Closed-walk bounds for the Γ-matrix Kitaev model on a modulated ruby lattice, K = (1, 3, 2)

Spins 3/2, each with five anticommuting Hermitian matrices Γ that square to 1, sit on an infinite ruby lattice with a periodic pattern of couplings. Its 2D cell has six sites (A1 to A3, B1 to B3), and B2(0,−1) is B2 shifted by (0,−1) cells. Each cell's twelve bonds form three symmetry classes:
class 1, K₁ = 1: A1–A2, A1–A3, A2–A3 (making triangles)
class 2, K₂ = 3: B1–B2, B1–B3, B2–B3 (making triangles)
class 3, K₃ = 2: A1–B1, A1–B2(0,−1), A2–B2(−1,0), A2–B3, A3–B1(−1,0), A3–B3(0,−1) (making hexagons)
A site uses a different Γ for each of its bonds in H = Σ K ΓᵢΓⱼ. Bound the ground-state energy per site, e, without assuming a flux sector.

Bounds are rounded outwards (lower ones down, upper ones up), and any percentage after “over” down. Gaps come from the printed bounds.

Kitaev's mapping turns H into free Majorana fermions with conserved bond signs uᵢⱼ = −uⱼᵢ = ±1. For the best signs, e = −⟨|ε|⟩/2, averaged over the eigenvalues ε of Mᵢⱼ = iKuᵢⱼ. Row sums show |ε| ≤ 10. The moments μₙ = ⟨εⁿ⟩ count closed walks, and odd loops cancel against their reverses. Let w₁, w₂, w₃ be the mean product of iu around these loops, from −1 (π flux) to 1:
w₁: A1–A2–B3–B1, three squares a cell
w₂: A1–A3–A2–B3–B2–B1, three hexagons a cell
w₃: A1–B1–A3(1,0)–B3(1,−1)–A2(1,−1)–B2(0,−1), one hexagon a cell
With ΣK² = 10 at A1 and 26 at B1,
  μ₂ = 18
  μ₄ = 662 + 48w₁
  μ₆ = 28202 + 3888w₁ + 216w₂ + 128w₃
  μ₈ = 1259478 + 253728w₁ + 20160w₂ + 14336w₃ + 15360v
where −1 ≤ v ≤ 1 averages the 24 further loops a cell that 8 steps can trace.

Cauchy–Schwarz gives e ≥ −√μ₂/2 ≥ −2.1214. An even polynomial that touches t = |ε| from above at 5/2 and 13/2 uses more:
  1643525 + 386364t² − 7248t⁴ + 64t⁶ − 1516320t = (2t − 5)²(2t − 13)²(389 + 72t + 4t²) ≥ 0.
Averaging gives 1516320⟨|ε|⟩ ≤ 5604829 − 99072w₁ + 13824w₂ + 8192w₃, which is at most 5725917, at w₁ = −1, w₂ = 1 and w₃ = 1. So e ≥ −212071/112320 > −1.8881.

For a trial sector, take u = 1 along each bond as listed, but −1 on A1–A2 and B2–B3, repeated in every cell. Then w₁ = −1, w₂ = 1 and w₃ = 1, and this sector has μ₄ = 614 and μ₆ = 24658. Hölder's inequality gives e ≤ −√(μ₂³/μ₄)/2 ≤ −1.5409, and polynomials under |ε| of degree 8, 12 and 60 give −1.7721, −1.8080 and −1.8562. An uncertified band sum is −1.8563.

Any even polynomial above |ε| on [0, 10] bounds e from below once every loop is given its worst flux. A linear program picks one of each degree, and Sturm's theorem checks it. The last two columns describe the uncertified optimum, and like the gap they use the loop relations.
degree | loop types | e ≥ | with loop relations | relative gap to −1.8562 | touches at t | w₁, w₂, w₃
2 | 0 | −2.1214 | −2.1214 | 14% | 4.2 | –
4 | 1 | −2.0297 | −2.0297 | 9.3% | 3.8, 10.0 | −1
6 | 3 | −1.8874 | −1.8874 | 1.7% | 2.4, 6.4 | −1, 1, 1
8 | 8 | −1.8852 | −1.8831 | 1.4% | 2.3, 6.4, 10.0 | −1, 1, 1
10 | 22 | −1.8754 | −1.8694 | 0.71% | 2.0, 4.4, 6.6 | −1, 1, 1
12 | 104 | −1.8754 | −1.8669 | 0.58% | 1.9, 4.1, 6.5, 10.0 | −1, 1, 1
The 2783 loop relations at degree 12 are among the linear inequalities that follow when two loops' signs fix that of a third.

The best lower bound is the table's entry for degree 12 with loop relations, from a separate polynomial that isn't printed. So −1.8669 ≤ e ≤ −1.8562. At degree 12 with the loop relations, w₁ ≥ −0.73 would force e ≥ −1.8558, so over 86% of those squares have π flux; and w₂ ≤ 0.28 would force e ≥ −1.8561, so over 64% of those hexagons have zero flux; and w₃ ≤ −0.24 would force e ≥ −1.8560, so over 38% of those hexagons have zero flux. The 0.0107 between the bounds is too wide for this energy argument to fix the sign of w₃.